Raising a lower bound one operator at a time: 6 electrons in 5 orbitals of acrolein with its H5–C1–C2–C3 dihedral at 80°

Acrolein (C₃H₄O, SMILES C=CC=O, with its heavy atoms numbered from the left), turned about its C1–C2 bond so that the dihedral H5–C1–C2–C3 is 80° (from 0°). Bond lengths in Å: C1–C2 1.33; C2–C3 1.46. We keep 6 electrons in 5 localized RHF/cc-pVDZ orbitals, and freeze the other 24. Filled in the mean field: 1 = σ(C2–C3), 2 = p(O), 3 = π(C1–C2). Empty: 4 = π*(C1–C2), 5 = σ*(C2–C3).

Let a_p and b_p remove an up and a down electron from orbital p, and E_pq = a_p†a_q + b_p†b_q. Then H = Σ h_pq E_pq + ½ Σ (pq|rs) (E_pq E_rs − δ_qr E_ps) is defined by these rounded integrals, with h_pq = h_qp and (pq|rs) = (qp|rs) = (rs|pq). Any others are set to zero. That can drop small repulsion integrals, apart from their mean field, which we add to h. With that and the rounding, this H is only a model of the active space. Energies are in millihartree.
h11 = −2904, h22 = −2242, h33 = −1998, h44 = −1699, h55 = −1873, h12 = −61, h13 = 87, h14 = −44, h15 = 1, h24 = 9, h25 = 43, h34 = 290, h35 = 5, h45 = 78
(11|11) = 728, (11|22) = 306, (11|33) = 400, (11|44) = 382, (11|55) = 651, (22|22) = 747, (22|33) = 201, (22|44) = 191, (22|55) = 334, (33|33) = 425, (33|44) = 443, (33|55) = 390, (44|44) = 501, (44|55) = 377, (55|55) = 637
(12|12) = 5, (13|13) = 28, (14|14) = 21, (15|15) = 151, (25|25) = 21, (34|34) = 123, (35|35) = 15, (45|45) = 16
(11|12) = −13, (11|13) = −7, (11|14) = 23, (11|15) = −4, (11|24) = −2, (11|25) = −43, (11|34) = −109, (11|35) = 2, (11|45) = 9, (22|12) = 18, (22|14) = 5, (22|15) = −51, (22|24) = −12, (22|25) = 72, (22|34) = −36, (33|12) = −13, (33|13) = −9, (33|14) = 6, (33|15) = 59, (33|23) = 2, (33|24) = 4, (33|25) = −25, (33|34) = −22, (33|35) = −4, (33|45) = 7, (44|12) = −15, (44|13) = −8, (44|14) = 4, (44|15) = 75, (44|23) = 3, (44|24) = 6, (44|25) = −24, (44|34) = 17, (44|35) = −4, (44|45) = 9, (55|12) = −8, (55|13) = −5, (55|14) = 17, (55|15) = −10, (55|24) = −2, (55|25) = −38, (55|34) = −103, (55|45) = 8
(12|15) = −19, (12|25) = 2, (12|34) = 5, (13|14) = −22, (13|15) = 6, (13|23) = −2, (13|24) = 3, (13|35) = 11, (13|45) = −16, (14|15) = −3, (14|23) = 2, (14|24) = −3, (14|34) = −7, (14|35) = −12, (14|45) = 16, (15|24) = 3, (15|25) = −7, (15|34) = −33, (15|45) = 2, (23|34) = 2, (23|35) = −2, (23|45) = 2, (24|25) = −2, (24|34) = 3, (24|35) = 2, (24|45) = −2, (25|34) = 9, (34|45) = −2, (35|45) = −13

E₀ is the lowest energy of this finite-basis H for 6 electrons with total spin 0. ⟨H⟩ is linear in the moments γ_pq = ⟨E_pq⟩ and Γ(pq|rs) = ⟨E_pq E_rs⟩ − δ_qr γ_ps, the spin-free one- and two-electron reduced density matrices (RDMs). As H is real, we can take the state to be real, with γ_pq = γ_qp and Γ(pq|rs) = Γ(rs|pq) = Γ(qp|sr). Minimizing ⟨H⟩ over all values of the moments that meet a chosen set of necessary conditions is a semidefinite program, and gives a lower bound (the variational 2-RDM method, or bootstrap).

Our operators are the excitations E_pq, the triplet excitations M_pq = √6 b_p†a_q, the singlet pairs S_pq = b_q a_p + b_p a_q, the triplet pairs T_pq = √6 a_q a_p, the hole pairs S† and T†, and c_p = √2 a_p and c†. The square roots only clear fractions. Averaging a state over all directions of its spin leaves γ and Γ unchanged, so we always do so, for trial states too. Then γ and Γ determine the averages of our operators' products. Normal ordering gives
⟨E_pq†E_rs⟩ = δ_pr γ_qs + Γ(qp|rs)
⟨M_pq†M_rs⟩ = 3δ_pr γ_qs − Γ(qp|rs) − 2Γ(qs|rp)
⟨S_pq†S_rs⟩ = Γ(pr|qs) + Γ(ps|qr)
⟨T_pq†T_rs⟩ = Γ(pr|qs) − Γ(ps|qr)
For holes, add 2δ_pq w_rs + 2δ_rs w_pq − δ_ps w_rq − δ_rq w_ps to each Γ(pq|rs), where w = δ − γ.

The N-representability conditions that we impose are:
- Sum rules, two for the number of electrons and one for the total spin: Σ γ_pp = 6, Σ_r Γ(pq|rr) = 5γ_pq and Σ_r Γ(pr|rq) = −γ_pq.
- Box bounds: 0 ≤ γ_pp ≤ 2, 0 ≤ Γ(pp|qq) ≤ 4, and any other γ is within ±1 and Γ within ±2.
- ⟨A†A⟩ ≥ 0 for each single operator A above.
- The square O†O has ⟨O†O⟩ ≥ 0 for every real combination O of the operators in a chosen basis, so that their moment matrix ⟨A†B⟩ is positive semidefinite. It has a block for each type of operator, and the constant 1 counts as type E. Complete blocks give the P (S, T), Q (S†, T†) and G (E, M) conditions.

This H is small enough to diagonalize, so we do that first. To make a trial state, we take the main kets of the exact lowest state, and optimize and round their amplitudes. This trial state, which we don't normalize, gives an upper bound. In its kets, pq creates the singlet pair a_p†b_q† + a_q†b_p†, and pp creates a_p†b_p†.
ψ = 100|11 22 33⟩ − 22|11 22 44⟩ − 7|22 33 55⟩ + 3|11 22 45⟩ + 2|11 22 34⟩ − 2|13 22 45⟩ + 2|22 44 55⟩ − |11 33 55⟩ − |12 33 55⟩ + |13 22 44⟩ − |22 33 44⟩ + |22 33 45⟩
Its energy is U ≈ −8866.290, and its correlation energy, counted from its first ket, is 40. The orbitals hold 1.99, 2.00, 1.90, 0.10 and 0.01 electrons. By the gap we mean U minus the lower bound, and by a gain or loss a rise or fall of the lower bound. We also solve with complete blocks beforehand, and use that bound and E₀ to judge our progress and decide when to stop.

We start from 47 operators, and add 9 by a quick search that, after each solve, takes the candidate with the highest estimated gain per operator. That gives this basis:
Complete blocks: c, c†
Block E: all but E12, E13, E32, E35, E41, E42, E45, E52, E53 and E54
Block M: M11, M15, M22, M24, M25, M33, M34, M35, M43, M44, M51, M55
Block S: S11, S15, S22, S33, S34, S44, S55
Block S†: S11†, S15†, S22†, S33†, S34†, S44†, S55†
Block T: T15, T34
Block T†: T15†, T34†
The bound is then −8979.6.

At each step we look for single operators or small groups that would rule out the current minimizer, and shortlist them, mainly by cheap estimates that use ψ. We try each candidate by solving again, and keep the one that raises the bound most per operator. Those that we show or work through are picked afterwards: the winner, and a sample that favours large gains and violations. Choices are made before rounding, and ties or very near ties are broken arbitrarily. Gains, losses and computed bounds follow from the rounded gaps, so a very small gain or loss shows as zero. Moments, matrix entries, weights and other diagnostics are each rounded from unrounded values, so they can disagree in the last digits, or show as zero when small. Numbers are computed in floating point unless they are called proved. Proved bounds are rounded outwards, and the windows between them come from the printed numbers, as do percentages. By the minimizer we mean the optimal moments, taken near their analytic centre if they aren't unique.

The dual solution is a certificate: it writes ⟨H⟩ as the bound plus nonnegative terms, such as weighted squares. A term's slack is its value in ψ, so the slacks add up to the gap and show where the bound, or ψ, falls short. In a tight certificate, an operator's square can therefore have a large weight only if the operator nearly annihilates ψ. A certificate's split into squares isn't unique, so squares that we quote in different places can come from different splits.

Step 1. The gap is 113.3. We try 45 candidates, and show 8.
Slack in each block or other part of the certificate, leaving out any that rounds to zero: box bounds 83, E 13, M 6, S 1, S† 2, c 5, c† 3.
(a) The minimizer has Γ(14|23) = −2 (0.00 in ψ; coefficient 4 in ⟨H⟩, counting every term with this moment), γ22 = 1.98, γ44 = 0.18, Γ(14|41) = −0.13 and Γ(23|32) = −1.81. For O = E14 + E32,
⟨O†O⟩ = [γ44 + Γ(14|41)] + [γ22 + Γ(23|32)] + 2Γ(14|23) = 0.05 + 0.17 − 4.00 = −3.78, against 0.10 in ψ.
Adding E32 would constrain Γ(14|23), whose box-bound term has slack 8. It gains 8.8.
(b) The minimizer has Γ(45|55) = 2 (0.00 in ψ; coefficient 16 in ⟨H⟩), γ45 = −0.09, γ55 = 0.05, Γ(44|55) = 0.09, Γ(45|54) = −0.05 and Γ(55|55) = 0.05. For O = M54 + M55,
⟨O†O⟩ = [3γ44 − 2Γ(44|55) − Γ(45|54)] + [3γ55 − 3Γ(55|55)] + 2[3γ45 − 3Γ(45|55)] = 0.41 + 0.00 − 12.54 = −12.13, against 0.2 in ψ.
Adding M54 would constrain Γ(15|45), Γ(34|54), Γ(45|55) and Γ(11|45), whose box-bound terms have slack 8 + 8 + 4 + 3 = 23. It gains 24.3.
(c) For O = M45 + M55,
⟨O†O⟩ = [3γ55 − 2Γ(44|55) − Γ(45|54)] + [3γ55 − 3Γ(55|55)] − 6Γ(45|55) = 0.02 + 0.00 − 12.00 = −11.98, against less than 0.1 in ψ.
Adding M45 would constrain Γ(15|45), Γ(24|54), Γ(34|54), Γ(45|55) and Γ(11|45), whose box-bound terms have slack 8 + 8 + 8 + 4 + 3 = 31. It gains 34.3.
Gains from other candidates: E45 → 41.7; M12 → 12.7; S25 → 20.0; S45 → 18.3; S45† → 15.9.
We keep E45, which moves an electron from σ*(C2–C3) to π*(C1–C2). Since E45 takes an electron from the nearly empty σ*(C2–C3), it nearly annihilates ψ, and its square averages to only 0.017 there. The new certificate has E45 in the square of E45 − 0.36 E31 − 0.23 E14 − 0.68 + …, with weight 89.

In tables, O combines the new operators, and perhaps some already in the basis, so that its square has a negative average at the minimizer.

Step 2. The gap is 71.6. We try 50 candidates, and show 7.
Slack by part: box bounds 48, E 9, M 3, S 1, S† 2, c 5, c† 4.
The off-diagonal moments that lower the minimizer's energy most, relative to ψ, are Γ(15|15) = −0.26 (−0.14 in ψ; coefficient 151 in ⟨H⟩), γ13 = −0.08 (−0.01 in ψ; coefficient 174 in ⟨H⟩) and Γ(13|42) = −2 (0.00 in ψ; coefficient 6 in ⟨H⟩).
The minimizer has Γ(14|24) = 2 (0.00 in ψ; coefficient −6 in ⟨H⟩), γ11 = 1.96, γ22 = 1.99, γ44 = 0.16, Γ(11|22) = 3.91, Γ(12|21) = −1.95 and Γ(44|44) = 0.15. For O = S12† − 0.6 S44†,
⟨O†O⟩ = [2 − γ11 − γ22 + Γ(11|22) + Γ(12|21)] + 0.36[4 − 4γ44 + 2Γ(44|44)] − 2.4Γ(14|24) = 0.01 + 1.32 − 4.80 = −3.47, against 1.4 in ψ.
Adding S12† would constrain Γ(14|24) and Γ(14|23), whose box-bound terms have slack 12 + 8 = 20. It gains 20.3.
Other candidates:
add | O | ⟨O†O⟩ | in ψ | gain
E32 | E14 + E32 | −3.8 | 0.10 | 8.8
E42 | E14 + E25 − E42 | −6.1 | 1.9 | 31.5
M23 | M23 + M35 | −12 | <0.1 | 9.1
S12 | S44 − 0.8 S12 | −4.8 | 1.5 | 19.3
S35 | S34 + 0.9 S35 | −0.28 | 0.008 | 5.6
S25† | S25† − S33† | −7.7 | 0.19 | 9.0
We keep E42, which moves an electron from p(O) to π*(C1–C2).

Step 3. The gap is 40.1. We try 46 candidates, and show 9.
Slack by part: box bounds 16.0, E 9.9, M 2.5, S 1.1, S† 2.3, c 5.0, c† 3.3.
Terms with most slack, taking at most one from each block: 4.0(2 + Γ(14|23)) has 8; 4.0(2 − Γ(23|53)) has 8.
Off the diagonal, the energy is lowered most by Γ(15|15) = −0.26 (−0.14 in ψ; coefficient 151 in ⟨H⟩), Γ(34|34) = −0.52 (−0.42 in ψ; coefficient 123 in ⟨H⟩), γ13 = −0.08 (−0.01 in ψ; coefficient 174 in ⟨H⟩) and γ45 = −0.08 (−0.01 in ψ; coefficient 156 in ⟨H⟩).
The minimizer has Γ(35|44) = 0.39 (0.00 in ψ; coefficient −8 in ⟨H⟩). For A = M34, B = M54 and C = M43,
⟨A†A⟩ = 3γ44 − 2Γ(33|44) − Γ(34|43) = 0.46
⟨A†B⟩ = −Γ(34|45) − 2Γ(35|44) = −0.59, ⟨B†B⟩ = 3γ44 − 2Γ(44|55) − Γ(45|54) = 0.45
⟨A†C⟩ = −3Γ(34|34) = 1.56, ⟨B†C⟩ = −3Γ(34|54) = −0.14, ⟨C†C⟩ = 3γ33 − 2Γ(33|44) − Γ(34|43) = 5.50
So O = A + 0.7B − 0.3C has ⟨O†O⟩ = −0.53, against 0.18 in ψ.
Adding M54 gains 4.8.
Other candidates:
add | O | ⟨O†O⟩ | in ψ | gain
E32 | E14 + E32 | −3.8 | 0.10 | 8.6
E35 | E23 − E35 | −4.0 | <0.01 | 14.5
M23 | M23 + M35 | −12 | <0.1 | 8.8
M31 | M24 − 0.9 M31 | −6.8 | 0.23 | 12.4
S35 | S34 + 0.9 S35 | −0.28 | 0.008 | 5.6
S12† | S12† + S34† | −4.0 | <0.01 | 8.3
S14† | S14† + 0.7 S33† | −0.32 | 0.10 | 0.7
S25† | S25† − S33† | −7.7 | 0.19 | 8.7
We keep E35, which moves an electron from σ*(C2–C3) to π(C1–C2). Since E35 takes an electron from the nearly empty σ*(C2–C3), it nearly annihilates ψ, and its square averages to only 0.0032 there. The new certificate has E35 in the square of E35 + 0.37 E34 + 0.14 E31 + 0.3 + …, with weight 92.

Step 4. The gap is 25.57. We try 45 candidates, and show 9.
Terms with most slack: 4.0(2 + Γ(14|23)) has 8; the square of E15 + 0.53 E31 − 0.5 E14 − 0.84 + … with weight 37 has 3.8.
(a) The minimizer has Γ(14|23) = −2 (0.00 in ψ; coefficient 4 in ⟨H⟩), γ22 = 1.99, γ44 = 0.14, Γ(14|41) = −0.12 and Γ(23|32) = −1.85. For O = E14 + E32,
⟨O†O⟩ = [γ44 + Γ(14|41)] + [γ22 + Γ(23|32)] + 2Γ(14|23) = 0.02 + 0.14 − 4.00 = −3.84, against 0.10 in ψ.
Adding E32 gains 8.39.
(b) The minimizer has Γ(13|42) = −0.20 (0.00 in ψ; coefficient 6 in ⟨H⟩), γ33 = 1.86, Γ(13|31) = −1.84 and Γ(24|42) = −0.14. For O = E13 + E24,
⟨O†O⟩ = [γ33 + Γ(13|31)] + [γ44 + Γ(24|42)] + 2Γ(13|42) = 0.02 + 0.00 − 0.40 = −0.38, against 0.013 in ψ.
Adding E13 gains 8.39.
(c) The minimizer has γ11 = 1.97, Γ(11|33) = 3.68, Γ(13|24) = 0.00 and Γ(22|44) = 0.27. For O = M24 − M31,
⟨O†O⟩ = [3γ44 − 2Γ(22|44) − Γ(24|42)] + [3γ11 − 2Γ(11|33) − Γ(13|31)] + 2[Γ(13|24) + 2Γ(14|23)] = 0.02 + 0.39 − 8.00 = −7.59, against 0.29 in ψ.
Adding M31 gains 13.76.
Gains from other candidates: E41 → 9.62; M21 → 1.20; S12† → 8.27; S45† → 2.64; T12 → 6.64; T12† → 7.97.
We keep M31, which moves an electron from σ(C2–C3) to π(C1–C2) and flips its spin.

If a square averages to −v at the minimizer, forcing it up to zero should raise the bound by about kv²/2, where k is its stiffness. A new operator often gains more than that, since it allows other squares too. One extra solve gives the stiffness of every square: 1/k = gᵀ(∇²Φ)⁻¹g, where g is the gradient of that average with respect to the independent moments, and Φ = −μ Σ log det is the interior-point solver's barrier, summed over the blocks and scalar inequalities, at the central path's point with μ = gap/200. These estimates can be a poor guide, so we leave them out at steps where box bounds account for much of the gap, and out of a step's table, or its set of worked examples, if that has an estimate far above the gap.

Step 5. The gap is 11.81. We try 48 candidates, and show 13.
Terms with most slack: the square of E15 − 0.86 E45 − 0.51 E14 − 0.5 + … with weight 70 has 3.1; the square of S11† + 0.62 S22† + 0.32 S33† + 0.16 S15† + … with weight 51 has 0.8; the square of M11 + 0.81 M44 + 0.78 M55 − 0.61 M15 + … with weight 36 has 0.7.
(a) The minimizer has Γ(23|45) = −0.035 (−0.001 in ψ; coefficient 4 in ⟨H⟩) and Γ(12|23) = 0.031 (0.007 in ψ; coefficient 0 in ⟨H⟩). For A = E21, B = E23, C = E55 and D = E54,
⟨A†A⟩ = γ11 + Γ(12|21) = 0.009
⟨A†B⟩ = γ13 + Γ(12|23) = 0.007, ⟨B†B⟩ = γ33 + Γ(23|32) = 0.011
⟨A†C⟩ = Γ(12|55) = 0.016, ⟨B†C⟩ = Γ(23|55) = 0.014, ⟨C†C⟩ = γ55 + Γ(55|55) = 0.057
⟨A†D⟩ = Γ(12|54) = 0, ⟨B†D⟩ = Γ(23|45) = −0.035, ⟨C†D⟩ = γ45 + Γ(45|55) = −0.073, ⟨D†D⟩ = γ44 + Γ(45|54) = 0.109
So O = A − B − 0.9C − 0.8D has ⟨O†O⟩ = −0.043, against 0.055 in ψ.
Adding E54 would give the enlarged matrix the lowest eigenvalue −0.033, whose eigenvector's square has stiffness 1.0, which suggests a gain of less than 0.01. It gains 3.07.
(b) The minimizer has Γ(13|42) = −0.28 (0.00 in ψ; coefficient 6 in ⟨H⟩), Γ(12|43) = −0.07 (0.00 in ψ; coefficient 10 in ⟨H⟩), γ33 = 1.89, γ44 = 0.12, Γ(11|33) = 3.74, Γ(13|31) = −1.87, Γ(22|44) = 0.22 and Γ(24|42) = −0.11. For O = M13 − M24,
⟨O†O⟩ = [3γ33 − 2Γ(11|33) − Γ(13|31)] + [3γ44 − 2Γ(22|44) − Γ(24|42)] + 2[2Γ(12|43) + Γ(13|42)] = 0.06 + 0.03 − 0.84 = −0.75, against 0.030 in ψ.
Adding M13 would give eigenvalue −0.40 and stiffness 8.7, so we expect 0.70. It gains 1.55.
(c) The minimizer has γ33 = 1.887 (1.902 in ψ) and Γ(23|33) = 0.010 (0.000 in ψ; coefficient 4 in ⟨H⟩). For A = M23 and B = M33,
⟨A†A⟩ = 3γ33 − 2Γ(22|33) − Γ(23|32) = 0.009
⟨A†B⟩ = −3Γ(23|33) = −0.029, ⟨B†B⟩ = 3γ33 − 3Γ(33|33) = 0.020
So O = A + 0.8B has ⟨O†O⟩ = −0.025, against 0.0058 in ψ.
Adding M23 would give eigenvalue −0.033 and stiffness 130, so we expect 0.07. It gains 0.31.
Gains from other candidates: E13 → 2.85; E32 → 0.36; M12 → 1.03; M21 → 1.97; M45 → 1.91; M52 → 0.23; S13 → 0.23; S14 → 0.69; S45 → 1.27; S45† → 1.89.
We keep E54, which moves an electron from π*(C1–C2) to σ*(C2–C3).

Step 6. The gap is 8.74. We try 46 candidates, and show 9.
(a) The minimizer has Γ(13|42) = −0.25 (0.00 in ψ; coefficient 6 in ⟨H⟩), γ22 = 1.99, γ44 = 0.11, Γ(11|22) = 3.95, Γ(12|21) = −1.98, Γ(12|43) = −0.04, Γ(33|44) = 0.01 and Γ(34|43) = 0.00. For O = M12 − 0.8 M34,
⟨O†O⟩ = [3γ22 − 2Γ(11|22) − Γ(12|21)] + 0.64[3γ44 − 2Γ(33|44) − Γ(34|43)] + 1.6[Γ(12|43) + 2Γ(13|42)] = 0.05 + 0.20 − 0.86 = −0.61, against 0.22 in ψ.
Adding M12 would give eigenvalue −0.50 and stiffness 4.7, so we expect 0.59. It gains 0.77.
(b) The minimizer has Γ(13|24) = −0.012 (0.000 in ψ; coefficient 6 in ⟨H⟩) and Γ(11|22) = 3.953 (3.974 in ψ). For A = S12† and B = S34†,
⟨A†A⟩ = 2 − γ11 − γ22 + Γ(11|22) + Γ(12|21) = 0.003
⟨A†B⟩ = Γ(13|24) + Γ(14|23) = −0.021, ⟨B†B⟩ = 2 − γ33 − γ44 + Γ(33|44) + Γ(34|43) = 0.006
So O = A + 0.9B has ⟨O†O⟩ = −0.030, against 0.0036 in ψ.
Adding S12† would give eigenvalue −0.028 and stiffness 170, so we expect 0.07. It gains 0.31.
(c) The minimizer has γ33 = 1.89, Γ(13|31) = −1.88 and Γ(24|42) = −0.10. For O = E13 + E24,
⟨O†O⟩ = [γ33 + Γ(13|31)] + [γ44 + Γ(24|42)] + 2Γ(13|42) = 0.01 + 0.01 − 0.50 = −0.48, against 0.013 in ψ.
Adding E13 would give eigenvalue −0.24 and stiffness 22, so we expect 0.63. It gains 1.75.
Gains from other candidates: E12 → 0.58; E41 → 0.65; M13 → 1.27; S45† → 0.72; T14, T25 and T35 → 0.32; T14† → 0.59.
We keep E13, which moves an electron from π(C1–C2) to σ(C2–C3).

Step 7. The gap is 6.99. We try 48 candidates.
Slack by part: E 4.9, M 1.3, S 0.1, S† 0.5, T† 0.2.
Terms with most slack: the square of E15 − 0.54 E25 + 0.41 E11 − 1.58 + … with weight 154 has 1.8; the square of M15 − 0.74 M34 − 0.33 M11 − 0.29 M44 + … with weight 38 has 0.6; the square of S22† + 0.75 S11† + 0.19 S15† + 0.15 S33† + … with weight 68 has 0.38.
Off the diagonal, the energy is lowered most by Γ(15|15) = −0.18 (−0.14 in ψ; coefficient 151 in ⟨H⟩), γ45 = −0.028 (−0.015 in ψ; coefficient 156 in ⟨H⟩) and γ13 = −0.019 (−0.007 in ψ; coefficient 174 in ⟨H⟩).
As a check, we then solve for each operator not yet in block E, with these gains: E12 → 0.61; E32 → 0.33; E41 → 0.68; E52 → 0.69; E53 → 0.60.
And for each not yet in block M: M12 → 0.15; M13 → 0.27; M14 → 0.38; M21 → 0.49; M23 → 0.07; M32 → 0.03; M41 → 0.71; M42 → 0.07; M45 → 0.26; M52 → 0.40; M53 → 0.79; M54 → 0.09.
And for each not yet in block S: S12 → 0.22; S13 → 0.05; S14 → 0.01; S23 → 0.00; S24 → 0.00; S25 → 0.00; S35 → 0.04; S45 → 0.14.
And for each not yet in block S†: S12† → 0.26; S13† → 0.51; S14† → 0.12; S23† → 0.02; S24† → 0.13; S25† → 0.41; S35† → 0.01; S45† → 0.80.
And for each not yet in block T†: T12† → 0.02; T13† → 0.04; T14† → 0.43; T23† → 0.01; T24† → 0.11; T25† → 0.07; T35† → 0.06; T45† → 0.00.
The best of these is also the best of our candidates. We keep S45†, which puts a singlet pair into π*(C1–C2) and σ*(C2–C3). The new certificate has S45† in the square of S33† + 0.77 S11† + 0.37 S22† − 0.08 S45† + …, with weight 36.

Step 8. The gap is 6.19. We try 42 candidates, and show 11.
(a) The minimizer has Γ(45|55) = −0.0131 (−0.001 in ψ; coefficient 16 in ⟨H⟩), Γ(15|15) = −0.180 (−0.14 in ψ; coefficient 151 in ⟨H⟩), Γ(11|11) = 1.98, Γ(14|15) = 0.021, Γ(44|55) = 0.017, Γ(45|54) = −0.003 and Γ(55|55) = 0.019. For O = S55 + 0.8 S45 + 0.1 S11,
⟨O†O⟩ = 2Γ(55|55) + 0.64[Γ(44|55) + Γ(45|54)] + 0.02Γ(11|11) + 3.2Γ(45|55) + 0.4Γ(15|15) + 0.32Γ(14|15) = 0.038 + 0.009 + 0.040 − 0.042 − 0.072 + 0.007 = −0.020, against 0.011 in ψ.
Adding S45 would give eigenvalue −0.017 and stiffness 2700, so we expect 0.39. It gains 0.43.
(b) The minimizer has Γ(15|35) = −0.09 (0.00 in ψ; coefficient 0 in ⟨H⟩) and Γ(15|15) = −0.18 (−0.14 in ψ; coefficient 151 in ⟨H⟩). For A = E15, B = E51, C = E53 and D = E43,
⟨A†A⟩ = γ55 + Γ(15|51) = 0.0194
⟨A†B⟩ = Γ(15|15) = −0.180, ⟨B†B⟩ = γ11 + Γ(15|51) = 1.98
⟨A†C⟩ = Γ(15|35) = −0.087, ⟨B†C⟩ = γ13 + Γ(15|53) = −0.01, ⟨C†C⟩ = γ33 + Γ(35|53) = 1.88
⟨A†D⟩ = Γ(15|34) = 0.070, ⟨B†D⟩ = Γ(15|43) = −0.02, ⟨C†D⟩ = Γ(34|53) = 0.01, ⟨D†D⟩ = γ33 + Γ(34|43) = 1.90
So O = A + 0.1B + 0.05C − 0.04D has ⟨O†O⟩ = −0.0033, against 0.0076 in ψ.
Adding E53 would give eigenvalue −0.0066 and stiffness 2700, so we expect 0.06. It gains 0.81.
Gains from other candidates: E52 → 0.70; M13 → 0.51; M21 → 0.52; M45 → 0.21; S12† → 0.50; S13† → 0.80; S24† → 0.20; S25† → 0.42; T14† → 0.42.
We keep E53, which moves an electron from π(C1–C2) to σ*(C2–C3).

Step 9. The gap is 5.38. We try 45 candidates, and show 10.
(a) The minimizer has Γ(14|24) = 0.07 (0.00 in ψ; coefficient −6 in ⟨H⟩). For A = S12†, B = S33† and C = S44†,
⟨A†A⟩ = 2 − γ11 − γ22 + Γ(11|22) + Γ(12|21) = 0.007
⟨A†B⟩ = 2Γ(13|23) = −0.004, ⟨B†B⟩ = 4 − 4γ33 + 2Γ(33|33) = 0.193
⟨A†C⟩ = 2Γ(14|24) = 0.14, ⟨B†C⟩ = 2Γ(34|34) = −0.84, ⟨C†C⟩ = 4 − 4γ44 + 2Γ(44|44) = 3.79
So O = A − 0.9B − 0.2C has ⟨O†O⟩ = −0.036, against 0.0060 in ψ.
Adding S12† would give eigenvalue −0.035 and stiffness 210, so we expect 0.13. It gains 0.40.
(b) The minimizer has Γ(12|43) = −0.020 (0.000 in ψ; coefficient 10 in ⟨H⟩). For A = E34, B = E12 and C = E43,
⟨A†A⟩ = γ44 + Γ(34|43) = 0.099
⟨A†B⟩ = Γ(12|43) = −0.0201, ⟨B†B⟩ = γ22 + Γ(12|21) = 0.018
⟨A†C⟩ = Γ(34|34) = −0.419, ⟨B†C⟩ = Γ(12|34) = 0.004, ⟨C†C⟩ = γ33 + Γ(34|43) = 1.90
So O = A + 0.8B + 0.2C has ⟨O†O⟩ = −0.012, against 0.013 in ψ.
Adding E12 would give eigenvalue −0.016 and stiffness 7.6, so we expect less than 0.01. It gains 0.67.
(c) The minimizer has Γ(12|43) = −0.020 (0.000 in ψ; coefficient 10 in ⟨H⟩). For A = T23† and B = T14†,
⟨A†A⟩ = 6 − 3γ22 − 3γ33 + Γ(22|33) − Γ(23|32) = 0
⟨A†B⟩ = Γ(12|43) − Γ(13|42) = −0.017, ⟨B†B⟩ = 6 − 3γ11 − 3γ44 + Γ(11|44) − Γ(14|41) = 0.037
So O = A + 0.4B has ⟨O†O⟩ = −0.0077, against 0.0050 in ψ.
Adding T14† and T23† would give eigenvalue −0.012 and stiffness 290, so we expect 0.02. They gain 0.15, and separately they gain 0.12 and 0.00.
Gains from other candidates: E52 → 0.62; M14 → 0.40; M52 → 0.35; S12 → 0.27; S13 → 0.00; S45 → 0.40; S25† → 0.37.
We keep E12, which moves an electron from p(O) to σ(C2–C3).

Step 10. The gap is 4.71. We try 38 candidates, and show 13.
Slack by part: E 3.19, M 0.89, S 0.08, S† 0.36, T† 0.19.
Terms with most slack: the square of E15 + 0.5 E11 + 0.47 E33 − 1.93 + … with weight 253 has 1.1; the square of M33 − 0.41 M11 − 0.33 M15 − 0.31 M55 + … with weight 42 has 0.44.
(a) The minimizer has Γ(14|23) = −0.005 (0.000 in ψ; coefficient 4 in ⟨H⟩) and Γ(13|24) = −0.004 (0.000 in ψ; coefficient 6 in ⟨H⟩). For A = S12† and B = S34†,
⟨A†A⟩ = 2 − γ11 − γ22 + Γ(11|22) + Γ(12|21) = 0.002
⟨A†B⟩ = Γ(13|24) + Γ(14|23) = −0.0090, ⟨B†B⟩ = 2 − γ33 − γ44 + Γ(33|44) + Γ(34|43) = 0.006
So O = A + 0.8B has ⟨O†O⟩ = −0.0086, against 0.0029 in ψ.
Adding S12† would give eigenvalue −0.033 and stiffness 190, so we expect 0.10. It gains 0.33.
(b) The minimizer has Γ(25|52) = −0.017 (−0.014 in ψ; coefficient 21 in ⟨H⟩) and Γ(25|34) = −0.06 (0.00 in ψ; coefficient 18 in ⟨H⟩). For A = E25, B = E43, C = E51 and D = E52,
⟨A†A⟩ = γ55 + Γ(25|52) = 0.00282
⟨A†B⟩ = Γ(25|34) = −0.0565, ⟨B†B⟩ = γ33 + Γ(34|43) = 1.90
⟨A†C⟩ = Γ(15|25) = 0.036, ⟨B†C⟩ = Γ(15|43) = −0.02, ⟨C†C⟩ = γ11 + Γ(15|51) = 1.98
⟨A†D⟩ = Γ(25|25) = −0.048, ⟨B†D⟩ = Γ(25|43) = 0.01, ⟨C†D⟩ = γ12 + Γ(15|52) = 0.00, ⟨D†D⟩ = γ22 + Γ(25|52) = 1.98
So O = A + 0.03B − 0.02C + 0.02D has ⟨O†O⟩ = −0.00060, against 0.0022 in ψ.
Adding E52 would give eigenvalue −0.0033 and stiffness 9400, so we expect 0.05. It gains 0.41.
(c) The minimizer has γ45 = −0.021 (−0.015 in ψ; coefficient 156 in ⟨H⟩) and Γ(14|51) = 0.018 (0.013 in ψ; coefficient −6 in ⟨H⟩). For A = S15† and B = S14†,
⟨A†A⟩ = 2 − γ11 − γ55 + Γ(11|55) + Γ(15|51) = 0.003
⟨A†B⟩ = −γ45 + Γ(11|45) + Γ(14|51) = 0.0125, ⟨B†B⟩ = 2 − γ11 − γ44 + Γ(11|44) + Γ(14|41) = 0.013
So O = A − 0.7B has ⟨O†O⟩ = −0.0081, against 0.0038 in ψ.
Adding S14† would give eigenvalue −0.010 and stiffness 2500, so we expect 0.13. It gains 0.20.
Gains from other candidates: M14 → 0.33; M21 → 0.17; M23 → 0.02; M42 → 0.04; M53 → 0.26; S12 → 0.18; S45 → 0.33; S13† → 0.21; T12† → 0.00; T23† → 0.00.
We keep E52, which moves an electron from p(O) to σ*(C2–C3).

Steps 11 to 16, showing only what we keep:
step | gap | add | O | ⟨O†O⟩ | in ψ | gain
11 | 4.30 | M14 | M34 − 0.9 M14 − 0.2 M43 | −0.028 | 0.0044 | 0.36
12 | 3.94 | E41 | E24 + 0.3 E35 − 0.05 E41 | −0.0030 | 0.0039 | 0.39
13 | 3.55 | S12† | S12† − 0.8 S33† − 0.2 S44† | −0.032 | 0.0070 | 0.23
14 | 3.32 | S13† | S13† + 0.7 S15† − 0.6 S34† − 0.05 S45† | −0.0078 | 0.0016 | 0.16
15 | 3.16 | T35† | T34† − 0.2 T35† | −0.0030 | 0.0033 | 0.18
16 | 2.981 | M53 | M34 − 0.22 M43 + 0.03 M53 + 0.02 M51 | −0.0023 | 0.0012 | 0.143

With 16 operators added, the bound is −8869.128 and the gap is 2.838. We stop here, because little is left to gain in this way.

To judge what completing one block would gain, we can add up kv²/2 over the negative eigenvectors that it would have at the last minimizer:
block | lowest eigenvalue | Σ kv²/2 | gain
E | −0.0013 | 0.016 | 0.091
M | −0.0054 | 0.12 | 0.349
S | −0.0037 | 0.083 | 0.125
S† | −0.0040 | 0.065 | 0.194
T | −0.00034 | 0.001 | 0.002
T† | −0.0051 | 0.025 | 0.267
Completing every block, which gives all of P, Q and G, would leave a gap of 2.224. Adding the T1 and T2 conditions as well, ⟨O†O + OO†⟩ ≥ 0 for every cubic O, would leave 0.894.

The sum-of-squares certificate for the conditions that we chose, rounded to rational numbers and verified in exact arithmetic, proves E₀ ≥ −8869.129. These are some of its main squares:
weight | operator | slack
415 | E15 + 0.28 E44 + 0.25 E33 − 0.71 + … | 0.32
248 | E11 + 0.91 E55 + 0.59 E21 − 2.79 + … | 0.22
134 | E25 + 0.38 E21 − 0.36 E44 + 0.72 + … | 0.11
109 | E34 + 0.57 E44 + 0.53 E33 − 1.1 + … | 0.14
106 | M15 − 0.14 M35 + 0.14 M14 + 0.12 M11 + … | 0.18
35 | M34 − 0.35 M44 + 0.32 M11 − 0.21 M43 + … | 0.08
The sum E33 + E44 counts the electrons in π(C1–C2) and π*(C1–C2) together, and that number fluctuates much less than its parts: its variance is 0.0025 in ψ, against 0.18 for E44 alone.
The sum E11 + E55 counts the electrons in σ(C2–C3) and σ*(C2–C3) together, and that number fluctuates much less than its parts: its variance is 0.0030 in ψ, against 0.023 for E11 alone.
To see why M34 and M43 go together, note that M34|11 22 44⟩ = −M43|11 22 33⟩. These kets have amplitudes −22 and 100 in ψ, so they cancel in M34 − 0.22 M43. Its square averages to 0.0083 in ψ, against 0.28 for M34 alone.

With the trial state, we have proved −8869.129 ≤ E₀ ≤ −8866.290, a window of 2.839, or 7.1% of ψ's correlation energy. Our earlier diagonalization gave E₀ ≈ −8867.183, so the lower bound is off by 1.946 and the upper by 0.893.